Effective mass along ∇z from the ground state's density, in a hexagonal lattice with space group P3̄m1

In the infinite continuum, H = −∇² + (∇²√ρ)/√ρ has ground state √ρ, where

ρ = 1 − 0.15 C₁ − 0.15 C₂
C₁ = cos z
C₂ = cos(x − z) + cos(y + z) + cos(x − y + z)

The coordinates are the phases of the reciprocal basis vectors, in which ∇² = ∂x² + ∂x∂y + ∂y² + 0.25∂z². For small k along ∇z the lowest band is φ|k|². Bound φ = m/m*, which is also a mean-field condensate's superfluid fraction at this density.

Bounds are rounded outwards (lower ones down, upper ones up). Percentages come from the printed numbers.

For periodic u, the state √ρ exp(iκ(z + u)) has energy κ²J, where J = ⟨ρ|∇(z + u)|²⟩ is a mean over the cell. The best u is exact to order κ², so φ = min J/0.25. Term by term, 0.4 ≤ ρ ≤ 1.6, so φ ≥ 0.4. By Cauchy–Schwarz, any conserved current also gives a lower bound. A uniform one gives φ ≥ 1/⟨1/ρ⟩ ≥ 0.95, and straight streamlines (Leggett) the mean of each line's harmonic mean, φ ≥ 0.95. At fixed z, ρ averages to 1 − 0.15 cos z, so the best u(z) gives the harmonic mean of that, φ ≤ 0.989.

Any u has a residual r = ∇·ρ∇(z + u), and correcting it would lower J by exactly ⟨r (−∇·ρ∇)⁻¹ r⟩. Replacing ρ there by its extremes puts the minimum between J − R/0.4 and J − R/1.6, where R = ⟨r (−∇²)⁻¹ r⟩. These seven waves are needed, with −∇²f = tf:

wave | t | mean square
f₁ = sin z | 0.25 | 1/2
f₂ = sin(x − z) − sin(y + z) − sin(x − y + z) | 1.25 | 3/2
f₃ = sin x − sin y − sin(x − y) | 1 | 3/2
f₄ = sin 2z | 1 | 1/2
f₅ = sin(x + 2z) − sin(y − 2z) − sin(x − y − 2z) | 2 | 3/2
f₆ = sin(x − 2z) − sin(y + 2z) − sin(x − y + 2z) | 2 | 3/2
f₇ = sin(2x − 2z) − sin(2y + 2z) − sin(2x − 2y + 2z) | 5 | 3/2

∇z·∇C₁ = −0.25 f₁ and ∇z·∇C₂ = 0.25 f₂. So u = 0 has r = 0.0375 f₁ − 0.0375 f₂ and R = 0.0375²×(1/2)/0.25 + 0.0375²×(3/2)/1.25 ≈ 0.004500, giving 0.955 ≤ φ ≤ 0.989. Next vary u in f₁ and f₂.

−∇·(C₁∇f₁) = (1/4) f₄
−∇·(C₂∇f₁) = −(1/4) f₆
−∇·(C₁∇f₂) = (1/2) f₃ + (3/4) f₆
−∇·(C₂∇f₂) = −f₅ + (5/4) f₇

With coefficients c₁ and c₂, J = 0.25 − 0.0375 c₁ + 0.1125 c₂ + 0.125 c₁² + 1.875 c₂². Near its minimum, u = 0.15 f₁ − 0.03 f₂ has J ≈ 0.245500 and
r = −0.00225 f₃ + 0.005625 f₄ + 0.0045 f₅ − 0.009 f₆ − 0.005625 f₇.
Then R ≈ 0.000109 (its largest parts being 56% from f₆, 15% from f₄ and 14% from f₅), so 0.98091 ≤ φ ≤ 0.98173. The best u has the symmetry of ∇z·∇ρ, and all such waves up to a cutoff give:

symmetrized waves in u | J/0.25 ≤ | φ ≥ | φ ≤ | width/(1 − φ) | time
5 with t ≤ 1.25 | 0.98191 | 0.98103 | 0.98169 | 3.6% | 1 ms
11 with t ≤ 3.25 | 0.981579 | 0.981470 | 0.981552 | 0.44% | 1 ms
26 with t ≤ 7 | 0.9815310 | 0.9815285 | 0.9815304 | 0.010% | 6 ms
60 with t ≤ 13 | 0.98152986 | 0.98152977 | 0.98152984 | 0.00038% | 8 ms

So 1.01881772 ≤ m*/m ≤ 1.01881780. Second order in ρ − 1 gives 1 − 0.004500/0.25, which is provably too high, by about 2.5% of 1 − φ. Along ∇x, φ lies in [0.9860, 0.9861], so that direction is lighter.

Changing the modulation gives:

ρ | second order | certified φ
1 − 0.075 C₁ − 0.075 C₂ | 0.9955 | [0.9954, 0.9955]
1 − 0.15 C₂ | 0.9933 | [0.9931, 0.9932]
1 − 0.15 C₁ | 0.9888 | [0.9886, 0.9887]